Kerr modes with pair hopping on a single bond

The a are boson annihilation operators, with no limit on the numbers n = a†a. Enclose the lowest eigenvalue E₀ of
  (a) H = −8a₁†a₁ − 8a₂†a₂ + 3a₁†²a₁² + 3a₂†²a₂² − (3a₁² + 3a₂² + 2a₂†²a₁² + h.c.)
  (b) H = −4a₁†a₁ − 4a₂†a₂ + 2a₁†²a₁² + 2a₂†²a₂² − (3a₁² + 3a₂² + a₂†²a₁² + h.c.)
  (c) H = 3a₁†²a₁² + 3a₂†²a₂² − (8a₁² + 8a₂² + a₂†²a₁² + h.c.)
  (d) H = −2a₁†a₁ − 2a₂†a₂ + 4a₁†²a₁² + 4a₂†²a₂² − (8a₁² + 8a₂² + a₂†²a₁² + h.c.)

(a) With |A|² = A†A, put each term that changes the n's into a square:
  2|a₁² − a₂²|² = 2a₁†²a₁² + 2a₂†²a₂² − (2a₂†²a₁² + h.c.)
  (3/7)|−7 + a₁²|² = 21 + (3/7)a₁†²a₁² − (3a₁² + h.c.)
  (3/7)|−7 + a₂²|² = 21 + (3/7)a₂†²a₂² − (3a₂² + h.c.)
Since a†²a² = n(n − 1), what is left is −42 and a function of each whole number n:
  (4/7)n₁(n₁ − 1) − 8n₁ ≥ −32, at n₁ = 7
  (4/7)n₂(n₂ − 1) − 8n₂ ≥ −32, at n₂ = 7
The squares are nonnegative, so adding all this gives E₀ ≥ −106.

For an upper bound, take coherent states with α = (2.5, 2.5), which replace each a and a† by its α. Then ⟨H⟩ = −8·6.25 − 8·6.25 + 3·39.0625 + 3·39.0625 − 6·6.25 − 6·6.25 − 4·39.0625 = −96.875.

Hence −106 ≤ E₀ ≤ −96.875, a gap of 9.4% of the trial energy's depth below the vacuum (at 0). Numerically (uncertified) E₀ ≈ −99.0063, so the lower bound has 77% of the slack.

(b) Take
  |a₁² − a₂²|² = a₁†²a₁² + a₂†²a₂² − (a₂†²a₁² + h.c.)
  (3/5)|−5 + a₁²|² = 15 + (3/5)a₁†²a₁² − (3a₁² + h.c.)
  (3/5)|−5 + a₂²|² = 15 + (3/5)a₂†²a₂² − (3a₂² + h.c.)
What is left is −30 and
  (2/5)n₁(n₁ − 1) − 4n₁ ≥ −12, at n₁ = 5
  (2/5)n₂(n₂ − 1) − 4n₂ ≥ −12, at n₂ = 5
So E₀ ≥ −54.

For an upper bound, take coherent states with α = (2.2, 2.2). Then ⟨H⟩ = −4·4.84 − 4·4.84 + 2·23.4256 + 2·23.4256 − 6·4.84 − 6·4.84 − 2·23.4256 = −49.9488.

Hence −54 ≤ E₀ ≤ −49.9488, a gap of 8.1% of the trial energy's depth below the vacuum (at 0). Numerically E₀ ≈ −50.3561, so the lower bound has 90% of the slack.

(c) Take
  |a₁² − a₂²|² = a₁†²a₁² + a₂†²a₂² − (a₂†²a₁² + h.c.)
  2|−4 + a₁²|² = 32 + 2a₁†²a₁² − (8a₁² + h.c.)
  2|−4 + a₂²|² = 32 + 2a₂†²a₂² − (8a₂² + h.c.)
What is left is −64 and
  nothing on site 1
  nothing on site 2
So E₀ ≥ −64.

For an upper bound, take coherent states with α = (2, 2). Then ⟨H⟩ = 3·16 + 3·16 − 16·4 − 16·4 − 2·16 = −64. The bounds meet, so E₀ = −64.

(d) Take
  |a₁² − a₂²|² = a₁†²a₁² + a₂†²a₂² − (a₂†²a₁² + h.c.)
  (8/3)|−3 + a₁²|² = 24 + (8/3)a₁†²a₁² − (8a₁² + h.c.)
  (8/3)|−3 + a₂²|² = 24 + (8/3)a₂†²a₂² − (8a₂² + h.c.)
What is left is −48 and
  (1/3)n₁(n₁ − 1) − 2n₁ ≥ −4, at n₁ = 3
  (1/3)n₂(n₂ − 1) − 2n₂ ≥ −4, at n₂ = 3
So E₀ ≥ −56.

For an upper bound, take coherent states with α = (1.8, 1.8). Then ⟨H⟩ = −2·3.24 − 2·3.24 + 4·10.4976 + 4·10.4976 − 16·3.24 − 16·3.24 − 2·10.4976 = −53.6544.

Hence −56 ≤ E₀ ≤ −53.6544, a gap of 4.4% of the trial energy's depth below the vacuum (at 0). Numerically E₀ ≈ −54.0992, so the lower bound has 81% of the slack.